Energy bounds for the spin-3/2 XX chain with period-doubling bonds

An infinite chain has spins Sₙ of length 3/2 (ħ = 1). A bond of type A adds SˣₙSˣₙ₊₁ + SʸₙSʸₙ₊₁ to H, and one of type B adds 0.75 (SˣₙSˣₙ₊₁ + SʸₙSʸₙ₊₁). The letters are those of the infinite word that A → AB, B → AA generates. Bound the ground-state energy per site, e.

Bounds are rounded outwards (lower ones down, upper ones up). Gaps come from the printed bounds.

The word begins ABAAABABABAAABAAABAAABAB. The letter counts transform by [[1, 2], [1, 0]], with leading eigenvalue 2, so A and B have frequencies 2/3 and 1/3. Counting longer words in the substituted ones gives theirs likewise. Share each term equally among the windows of three spins that hold it. H is the sum of the windows' operators, so e is at least the mean of their lowest levels.

bonds | frequency | operator | lowest level
AA | 1/3 | 0.5 (Sˣ₁Sˣ₂ + Sʸ₁Sʸ₂) + 0.5 (Sˣ₂Sˣ₃ + Sʸ₂Sʸ₃) | −2.54426
AB | 1/3 | 0.5 (Sˣ₁Sˣ₂ + Sʸ₁Sʸ₂) + 0.375 (Sˣ₂Sˣ₃ + Sʸ₂Sʸ₃) | −2.22813
BA | 1/3 | 0.375 (Sˣ₁Sˣ₂ + Sʸ₁Sʸ₂) + 0.5 (Sˣ₂Sˣ₃ + Sʸ₂Sʸ₃) | −2.22813

So e ≥ −2.3336.

On four spins equal shares give −2.3096. Shares may depend on the word, if they still add up along the chain. These optimized and rounded ones do better:

bonds | frequency | operator | lowest level
AAA | 1/6 | 0.3 (Sˣ₁Sˣ₂ + Sʸ₁Sʸ₂) + 0.4 (Sˣ₂Sˣ₃ + Sʸ₂Sʸ₃) + 0.3 (Sˣ₃Sˣ₄ + Sʸ₃Sʸ₄) | −2.5069
AAB | 1/6 | 0.3 (Sˣ₁Sˣ₂ + Sʸ₁Sʸ₂) + 0.6 (Sˣ₂Sˣ₃ + Sʸ₂Sʸ₃) + 0.25 (Sˣ₃Sˣ₄ + Sʸ₃Sʸ₄) | −2.8767
ABA | 1/3 | 0.1 (Sˣ₁Sˣ₂ + Sʸ₁Sʸ₂) + 0.2 (Sˣ₂Sˣ₃ + Sʸ₂Sʸ₃) + 0.1 (Sˣ₃Sˣ₄ + Sʸ₃Sʸ₄) | −1.0004
BAA | 1/6 | 0.3 (Sˣ₁Sˣ₂ + Sʸ₁Sʸ₂) + 0.6 (Sˣ₂Sˣ₃ + Sʸ₂Sʸ₃) + 0.3 (Sˣ₃Sˣ₄ + Sʸ₃Sʸ₄) | −3.0013
BAB | 1/6 | 0.3 (Sˣ₁Sˣ₂ + Sʸ₁Sʸ₂) + 0.8 (Sˣ₂Sˣ₃ + Sʸ₂Sʸ₃) + 0.25 (Sˣ₃Sˣ₄ + Sʸ₃Sʸ₄) | −3.3834

So e ≥ −2.2949.

From above, cut the chain into blocks in symmetrized ground states, so that cut bonds average to zero. For example, open blocks have ground energies −2.803 for A, −2.102 for B, −7.553 for AAA, −6.909 for AAB, −6.967 for ABA and −6.267 for BAB. Optimized cuts give e ≤ −1.401 for blocks of up to 2 spins, −1.839 for 4, −1.936 for 6 and −2.024 for 8. With up to six, the main blocks are AAABA (38% of the spins), ABAAA (38%) and ABABA (18%). After 10 substitutions A and B become blocks of 1024 and 1024 spins that tile the chain with the frequencies of A and B. On them, matrix-product states of bond dimension 16 have energies of at most −2267.01 and −2267.01, so the mean energy over the mean length gives e ≤ −2.213.

In the optimized lower bounds below, each window may pass to the next any operator on their common spins, which can beat the shares printed above. A gap is the distance to −2.213, as a fraction of |e| ≈ 2.213.

spins | words | equal shares | gap | optimized | gap | time
3 | 3 | −2.3336 | 5.4% | −2.327 | 5.2% | 0.2 s
4 | 5 | −2.3096 | 4.4% | −2.288 | 3.4% | 1 s

Hence −2.288 ≤ e ≤ −2.213. The lower bound comes from the optimized windows of four spins in this table, by a separate certificate that is not printed.